Sums of squares for a spin-½ chain with XXZ, XZ and Z terms

Each site n ∈ ℤ has a spin ½, with Pauli matrices Xₙ, Yₙ, Zₙ, and

H = Σₙ [XₙXₙ₊₁Zₙ₊₂ + 0.5 XₙZₙ₊₁ + 0.75 Zₙ].

Bound the ground-state energy per site, e, by writing H as a constant plus squares.

Bounds are rounded outwards (lower ones down, upper ones up), but values after ≈ are rounded to the nearest. Gaps come from the printed numbers.

Term by term, e ≥ −2.25. Anticommuting terms do better: (X₁X₂Z₃ + 0.5X₁Z₂ + 0.75Z₁)² = 1.8125, so e ≥ −√1.8125 ≥ −1.347.

A square A†A has a nonnegative mean, and a Pauli string's lies in [−1, 1]. Write ≃ for equality once summed over translates.
A = 10 + 4X₂ − 4X₃ + 7Z₃ − X₂X₃ + 4X₁X₂Z₃ + 4X₂X₃Z₄ has A†A = 214 + 88X₂ − 88X₃ + 140Z₃ − 8Z₄ + 56X₁X₂ − 52X₂X₃ + 56X₂Z₃ + 32X₃Z₄ + 32X₁Z₃ − 32X₂Z₄ + 80X₁X₂Z₃ + 80X₂X₃Z₄ ≃ 214 + 132Z₁ + 4X₁X₂ + 88X₁Z₂ + 160X₁X₂Z₃.
The summand of H is then ≃ (1/176) A†A − 107/88 − (1/44) X₁X₂ + (1/11) X₁X₂Z₃, so e ≥ −107/88 − 1/44 − 1/11 = −117/88 ≈ −1.3295.

A better choice:
B = 2 − 3X₁ + 2iY₁ + X₂ + X₂X₃Z₄ has B†B = 19 − 12X₁ + 12Z₁ + 4X₂ − 6X₁X₂ + 2X₃Z₄ + 4X₂X₃Z₄ − 6X₁X₂X₃Z₄ ≃ 19 − 8X₁ + 12Z₁ − 6X₁X₂ + 2X₁Z₂ + 4X₁X₂Z₃ − 6X₁X₂X₃Z₄.
C = 1 − iY₁ + Z₁ has C†C = 3 − 2X₁ + 2Z₁.
D = 10 + 3X₂ − 3X₃ + 6Z₃ + X₂Z₃ + 2X₃Z₄ + 3X₁X₂Z₃ + 3X₂X₃Z₄ + 3X₃X₄Z₅ has D†D = 186 + 6X₁ + 84X₂ − 60X₃ + 126Z₃ − 12Z₄ + 36X₁X₂ − 18X₂X₃ + 56X₂Z₃ + 58X₃Z₄ − 18X₄Z₅ + 18X₁Z₃ − 18X₂Z₄ + 60X₁X₂Z₃ + 72X₂X₃Z₄ + 60X₃X₄Z₅ + 18X₂X₃X₄Z₅ ≃ 186 + 30X₁ + 114Z₁ + 18X₁X₂ + 96X₁Z₂ + 192X₁X₂Z₃ + 18X₁X₂X₃Z₄.
The summand of H is then ≃ (1/68) B†B + (1/136) C†C + (1/204) D†D − 165/136 − (1/68) X₁, so e ≥ −165/136 − 1/68 = −167/136 ≈ −1.2279.

Matrix-product states of bond dimension χ give e ≤ −1.162 (χ = 2), −1.17804 (χ = 4) and −1.17806 (χ = 8 to 32). From its unrounded means, the best has ⟨B†B⟩ = 1.2345, ⟨C†C⟩ = 0.252 and ⟨D†D⟩ = 5.12. With their weights these contribute 0.0182 + 0.0019 + 0.0251 = 0.0452 to its excess of about 0.0499 over −167/136, and the leftover strings the rest. The best product state found has −1.13874, which puts the correlation energy at about 0.03932. Gaps to −1.17806 below are fractions of that.

A semidefinite program finds the best squares built from all strings, of limited length, in a window of sites, with leftover terms of H bounded by their size:

most factors | most sites spanned | window | strings | e ≥ | gap | time
1 | 1 | 4 | 13 | −1.887 | 18× | 0.01 s
1 | 1 | 12 | 37 | −1.887 | 18× | 0.02 s
2 | 2 | 4 | 40 | −1.208 | 76% | 0.02 s
2 | 2 | 10 | 112 | −1.192 | 35% | 0.3 s
2 | 3 | 6 | 100 | −1.1806 | 6.5% | 0.2 s
3 | 3 | 4 | 112 | −1.197 | 48% | 0.2 s
3 | 3 | 6 | 208 | −1.17885 | 2.0% | 4 s
2 | 3 | 10 | 184 | −1.1797 | 4.2% | 3 s

So −1.17885 ≤ e ≤ −1.17806. The lower bound comes from the row (3, 3, 6), by a separate certificate that is not printed. The row (2, 3, 6) falls from −1.1806 to −1.1838 when the squares may not use XₙZₙ₊₁ anywhere, −1.1830 without Xₙ, −1.1822 without XₙYₙ₊₂, −1.1821 without XₙYₙ₊₁, −1.1816 without XₙZₙ₊₂, −1.1815 without YₙZₙ₊₁, −1.1815 without Yₙ and −1.1811 without XₙXₙ₊₁. Other strings, which it uses no more than these, were not tested.

uncertified mean | best row's optimum | trial state
XₙXₙ₊₁Zₙ₊₂ | −0.401 | −0.399
XₙZₙ₊₁ | −0.513 | −0.513
Zₙ | −0.694 | −0.698
Xₙ | 0.677 | 0.677
XₙXₙ₊₁ | 0.423 | 0.424
XₙXₙ₊₁Xₙ₊₂Zₙ₊₃ | −0.195 | −0.197